Ground-state bootstrap of a circuit of four Josephson junctions on three islands

Superconducting islands 1, 2 and 3 and the ground, 0, are joined by the junctions 1–0, 1–2 (flux phase π), 1–3 and 2–0 (area 0.5). A junction of the default area, 1, has capacitance C and Josephson energy 0.5, in units of e²/2C. A further capacitance 2C joins 2–3. H = 4nᵀc⁻¹n + V, where c is the capacitance matrix in units of C, nⱼ = −i ∂/∂φⱼ counts Cooper pairs, with no cut-off, and
  V = −0.5 cos φ₁ − 0.25 cos φ₂ − 0.5 cos(φ₁ − φ₃) + 0.5 cos(φ₁ − φ₂).
Bound the ground energy E₀ on both sides.

Bounds, including derived ones, are rounded outwards (lower ones down, upper ones up). Gaps and growth factors come from the printed numbers.

Here c = [3, −1, −1; −1, 3.5, −2; −1, −2, 3], so the charging energy is (26n₁² + 40n₁n₂ + 44n₁n₃ + 32n₂² + 56n₂n₃ + 38n₃²)/9. The ground state is invariant under (φ₁, φ₂, φ₃) → (−φ₁, −φ₂, −φ₃). For an angle θ, write i[H, θ] = 2κm with [θ, m] = i, and V′ = i[m, V]. The stationarity of m sin tθ is the recursion 2κt⟨m cos tθ m⟩ = ⟨V′ sin tθ⟩ − ½κt³⟨cos tθ⟩. For instance, at t = 1:
  θ = φ₁: κ = 26/9, m = (13n₁ + 10n₂ + 11n₃)/13, V′ = (13 sin φ₁ + 5 sin φ₂ + 2 sin(φ₁ − φ₃) − 3 sin(φ₁ − φ₂))/26
    ⟨m cos θ m⟩ = (117 − 676⟨cos φ₁⟩ − 27⟨cos φ₂⟩ + 18⟨cos φ₃⟩ − 117⟨cos 2φ₁⟩ − 45⟨cos(φ₁ + φ₂)⟩ + 45⟨cos(φ₁ − φ₂)⟩ − 18⟨cos(2φ₁ − φ₃)⟩ + 27⟨cos(2φ₁ − φ₂)⟩)/2704
  θ = φ₁ − φ₃: κ = 20/9, m = 0.2n₁ − 0.4n₂ − 0.8n₃, V′ = 0.1 sin φ₁ − 0.1 sin φ₂ + 0.5 sin(φ₁ − φ₃) − 0.3 sin(φ₁ − φ₂)
    ⟨m cos θ m⟩ = (45 + 9⟨cos φ₃⟩ − 200⟨cos(φ₁ − φ₃)⟩ − 27⟨cos(φ₂ − φ₃)⟩ − 9⟨cos(2φ₁ − φ₃)⟩ + 9⟨cos(φ₁ + φ₂ − φ₃)⟩ − 9⟨cos(φ₁ − φ₂ − φ₃)⟩ − 45⟨cos(2φ₁ − 2φ₃)⟩ + 27⟨cos(2φ₁ − φ₂ − φ₃)⟩)/800

For a real periodic F, H is the local energy ε = (H exp F)/exp F plus a positive form in the operators ∂ⱼ − ∂ⱼF. Take
  F = 0.14 cos φ₁ + 0.05 cos φ₂ + 0.18 cos(φ₁ − φ₃) − 0.18 cos(φ₁ − φ₂)
  ∂₁F = −0.14 sin φ₁ − 0.18 sin(φ₁ − φ₃) + 0.18 sin(φ₁ − φ₂)
  ∂₂F = −0.05 sin φ₂ − 0.18 sin(φ₁ − φ₂)
  ∂₃F = 0.18 sin(φ₁ − φ₃)
  ε = (−2276 − 1880 cos φ₁ − 1247 cos φ₂ − 252 cos φ₃ + 637 cos 2φ₁ + 350 cos(φ₁ + φ₂) − 2250 cos(φ₁ − φ₃) + 2800 cos(φ₁ − φ₂) + 100 cos 2φ₂ + 972 cos(φ₂ − φ₃) + 252 cos(2φ₁ − φ₃) − 378 cos(2φ₁ − φ₂) − 180 cos(φ₁ + φ₂ − φ₃) + 180 cos(φ₁ − φ₂ − φ₃) − 270 cos(φ₁ − 2φ₂) + 810 cos(2φ₁ − 2φ₃) − 972 cos(2φ₁ − φ₂ − φ₃) + 729 cos(2φ₁ − 2φ₂))/22500
A sum of squares proves ε ≥ −0.36, so E₀ ≥ −0.36. With more harmonics,
  F = 0.14 cos φ₁ + 0.05 cos φ₂ + 0.19 cos(φ₁ − φ₃) − 0.2 cos(φ₁ − φ₂) − 0.04 cos(φ₂ − φ₃)
  ε = (−5135 − 3700 cos φ₁ − 2410 cos φ₂ − 492 cos φ₃ + 1274 cos 2φ₁ + 700 cos(φ₁ + φ₂) − 3740 cos(φ₁ − φ₃) + 4104 cos(φ₁ − φ₂) + 200 cos 2φ₂ − 520 cos(φ₂ − φ₃) + 532 cos(2φ₁ − φ₃) − 840 cos(2φ₁ − φ₂) − 324 cos(φ₁ + φ₂ − φ₃) − 56 cos(φ₁ − φ₂ + φ₃) + 380 cos(φ₁ − φ₂ − φ₃) − 600 cos(φ₁ − 2φ₂) − 40 cos(2φ₂ − φ₃) + 1805 cos(2φ₁ − 2φ₃) − 2280 cos(2φ₁ − φ₂ − φ₃) + 1800 cos(2φ₁ − 2φ₂) − 304 cos(φ₁ + φ₂ − 2φ₃) + 240 cos(φ₁ − 2φ₂ + φ₃) + 56 cos(2φ₂ − 2φ₃))/45000
Now ε ≥ −0.3, so E₀ ≥ −0.3.

At level L, an operator O combines products of up to L of V's exponentials, and of up to L − 1 with one nⱼ. Every state has ⟨O†O⟩ ≥ 0, and the ground state is stationary and has ⟨O†[H, O]⟩ ≥ 0 too. The least and greatest ⟨H⟩ that they allow bound E₀, by exactly checked semidefinite duals. The gap is from the lower bound to the best trial energy, relative to the energy gained from V, −E₀ ≈ 0.158.

L | operators | lower, from ⟨O†O⟩ alone | lower | upper | gap | seconds
1 | 12 | −0.286 | −0.188 | none | 0.19 | 0.1
2 | 62 | −0.1595 | −0.15779 | 1.964 | 0.0013 | 7

Trial states give E₀ ≤ −0.047 (a product state) and E₀ ≤ −0.15759 (all |nⱼ| ≤ 9). The bootstrap's upper bound can't pass about 0.67, the ground energy with n shifted by (0.5, 0.5, 0.5), whose commutators are the same. With constraints left out at level 2:

restriction | lower | distance from the best trial energy grows by
no exponential multiplies an nⱼ | −0.1609 | ×17
only multiples of one term's angle | −0.1592 | ×8.1
⟨O†[H, O]⟩ ≥ 0 only at level 1, stationarity kept | −0.1592 | ×8.1
no product of two exponentials | −0.1618 | ×21
no new operator uses φ₁ | −0.1598 | ×11

The constraints bound other means too. The last two columns are uncertified.

mean of | certified at level 2, with ⟨H⟩ ≤ the trial energy | an optimum of ⟨O†O⟩ ≥ 0 at level 1 | product state
cos φ₁ | [0.1451, 0.1484] | 0.24 | 0.16
cos(φ₁ − φ₂) | [−0.2293, −0.2204] | −0.36 | 0.0077
cos(φ₁ − φ₃) | [0.2192, 0.2278] | 0.37 | 0.0032
cos φ₂ | [0.0218, 0.0252] | 0.0047 | 0.047
n₁² | [0.0604, 0.0632] | 0.075 | 0.014
n₁n₂ | [−0.0267, −0.0246] | −0.030 | 0 within 10⁻⁴
n₃² | [0.0255, 0.0279] | 0.046 | 0.00019

O = −0.1 sin φ₁ + 0.1 sin φ₂ − 0.3 sin(φ₁ − φ₃) − sin(φ₁ − φ₂) has zero mean, ⟨O[H, O]⟩ ≤ 1.13 and ⟨O²⟩ ≥ 0.549, so E₁ − E₀ ≤ 2.059 (diagonalization gives 1.468). With a flux phase of 0 on junction 1–2 instead, level 2 and a trial state put E₀ in [−0.18223, −0.18192], lower by at least 0.0241. Second-order perturbation theory gives −0.1708, which is provably too low.